Ground-state phase diagram of the 3-state Potts model on the hexagonal lattice of chains

The infinite hexagonal lattice of chains consists of the integer points (x, y, z), with metric R² = 3x² + 3xy + 3y² + 2z². Each site has one of 3 colours s, and H = Σ J δ(sᵢ, sⱼ), counting each pair once, with couplings labelled by symmetry class.

class | R² | example | pairs per site
1 | 2 | (0,0,0) to (0,0,1) | 1
2 | 3 | (0,0,0) to (1,0,0) | 3
3 | 5 | (0,0,0) to (1,0,1) | 6

Bound the ground-state energy per site, E₀, for all real J₁, J₂ and J₃.

With spatial averages P = ⟨δ(sᵢ, sⱼ)⟩, the energy per site is E = J₁P₁ + 3J₂P₂ + 6J₃P₃. An inequality that holds in every state of a small cluster can be averaged over all the cluster's symmetry images. That makes it a linear constraint on these moments in any configuration, periodic or not. Below, a, b, c, … are the values on a cluster's sites, in order, and brackets give the classes of their pairs.

On the right triangle a (0,0,0), b (1,0,0), c (0,0,1) [ac in class 1; ab in 2; bc in 3], weights −1, 1, 1 give ⟨Σ N²⟩ = 3 − 2P₁ − 2P₂ + 2P₃ ≥ 1, or L₁ = 1 − P₁ − P₂ + P₃ ≥ 0. Here N is the total weight of the sites of one colour, and 3 integers with a given sum have the least Σ N² when as equal as possible.
On the triangle a (0,0,0), b (0,1,0), c (1,0,1) [ab in 2; ac, bc in 3], weights 1, 1, −1 give ⟨Σ N²⟩ = 3 + 2P₂ − 4P₃ ≥ 1, or L₂ = 1 + P₂ − 2P₃ ≥ 0.
On the sites of L₁, weights 1, −1, 1 give ⟨Σ N²⟩ = 3 + 2P₁ − 2P₂ − 2P₃ ≥ 1, or L₃ = 1 + P₁ − P₂ − P₃ ≥ 0.
On a (0,0,0), b (1,0,0), c (0,1,0), d (0,0,1), e (1,0,1) [ad, be in 1; ab, ac, bc, de in 2; ae, bd, cd, ce in 3], unit weights give ⟨Σ N²⟩ = 5 + 4P₁ + 8P₂ + 8P₃ ≥ 4+4+1, or L₄ = −1 + P₁ + 2P₂ + 2P₃ ≥ 0.
On the sites of L₄, weights 1, 1, 1, −1, −1 give ⟨Σ N²⟩ = 5 − 4P₁ + 8P₂ − 8P₃ ≥ 1, or L₅ = 1 − P₁ + 2P₂ − 2P₃ ≥ 0.
On a (0,0,0), b (1,0,0), c (0,1,0), d (0,0,1), e (1,0,1), f (0,1,1), with [ab] for δ(a, b), add these lines, whose means follow the arrows:
  2([ad] + [be] + [cf]) → 6P₁
  [ab] + [ac] + [bc] + [de] + [df] + [ef] → 6P₂
  2([ae] + [af] + [bd] + [bf] + [cd] + [ce]) → 12P₃
Over 3⁶ states the least sum is 4, so L₆ = −2 + 3P₁ + 3P₂ + 6P₃ ≥ 0.

These, with the obvious P₁ ≥ 0 and P₃ ≥ 0, enclose a polytope with 8 vertices. As E is linear, its least value at a vertex bounds E₀ from below.

vertex | k with Lₖ = 0 | P₁ | P₂ | P₃ | E
I | 1, 2, 3, 5 | 1 | 1 | 1 | J₁ + 3J₂ + 6J₃
II | 1, 3 | 0 | 1 | 0 | 3J₂
III | 2, 3 | 0 | 1/3 | 2/3 | J₂ + 4J₃
IV | 1, 4, 5 | 1 | 0 | 0 | J₁
V | 2, 4, 5 | 0 | 0 | 1/2 | 3J₃
VI | 6 | 0 | 2/3 | 0 | 2J₂
VII | 4, 6 | 1/3 | 1/3 | 0 | (J₁ + 3J₂)/3
VIII | 4, 6 | 0 | 1/3 | 1/6 | J₂ + J₃

Periodic structures realize these:
I: colour 1 everywhere.
II: colour 1 where z ≡ 0 mod 2; otherwise colour 2 (2-site cell).
III: colour 1 where y + z ≡ 0 mod 2; otherwise colour 2 (2-site cell).
IV: colour 1 where x − y ≡ 0 mod 3; colour 2 for 1; otherwise colour 3 (3-site cell).
V: colour 1 where x − y − z ≡ 0 mod 3; colour 2 for 1; otherwise colour 3 (3-site cell).
VI: colour 1 where 2y + z ≡ 0 mod 4; colour 2 for 2; otherwise colour 3 (4-site cell).
VII: colour 1 where 2x − 2y + 3z ≡ 0, 2 mod 6; colour 2 for 3, 5; otherwise colour 3 (6-site cell).
VIII: colour 1 where 2x − 2y + 3z ≡ 0, 2 mod 6; colour 2 for 3, 4; otherwise colour 3 (6-site cell).

As all 8 are realized, the bound is always exact. A realized vertex is a ground state wherever no adjacent vertex (in brackets) is lower, for example:
II: J₁ + 6J₃ ≥ 0 (I), 2J₃ ≥ J₂ (III), J₁ ≥ 3J₂ (IV), J₂ ≤ 0 (VI).
III: J₁ + 2J₂ + 2J₃ ≥ 0 (I), J₂ ≥ 2J₃ (II), J₂ + J₃ ≤ 0 (V).
IV: J₂ + 2J₃ ≥ 0 (I), 3J₂ ≥ J₁ (II), 3J₃ ≥ J₁ (V), 3J₂ ≥ 2J₁ (VII).
V: J₁ + 3J₂ + 3J₃ ≥ 0 (I), J₂ + J₃ ≥ 0 (III), J₁ ≥ 3J₃ (IV), J₂ ≥ 2J₃ (VIII).
VI: J₂ ≥ 0 (II), J₁ ≥ 3J₂ (VII), J₃ ≥ J₂ (VIII).
VII: 2J₁ ≥ 3J₂ (IV), 3J₂ ≥ J₁ (VI), 3J₃ ≥ J₁ (VIII).
VIII: 2J₃ ≥ J₂ (V), J₂ ≥ J₃ (VI), J₁ ≥ 3J₃ (VII).

The last table starts from the box in which each moment has its own range, and admits the Lₖ by cluster size. It counts the region's vertices and those that a structure realizes. The searches whose results were kept took 0.06 s, with candidate clusters and inequalities already listed.

inequalities | vertices | realized | relative volume
none | 8 | 3 | 2.89
up to 3 sites | 7 | 5 | 1.37
up to 5 sites | 6 | 5 | 1.004
up to 6 sites | 8 | 8 | 1.000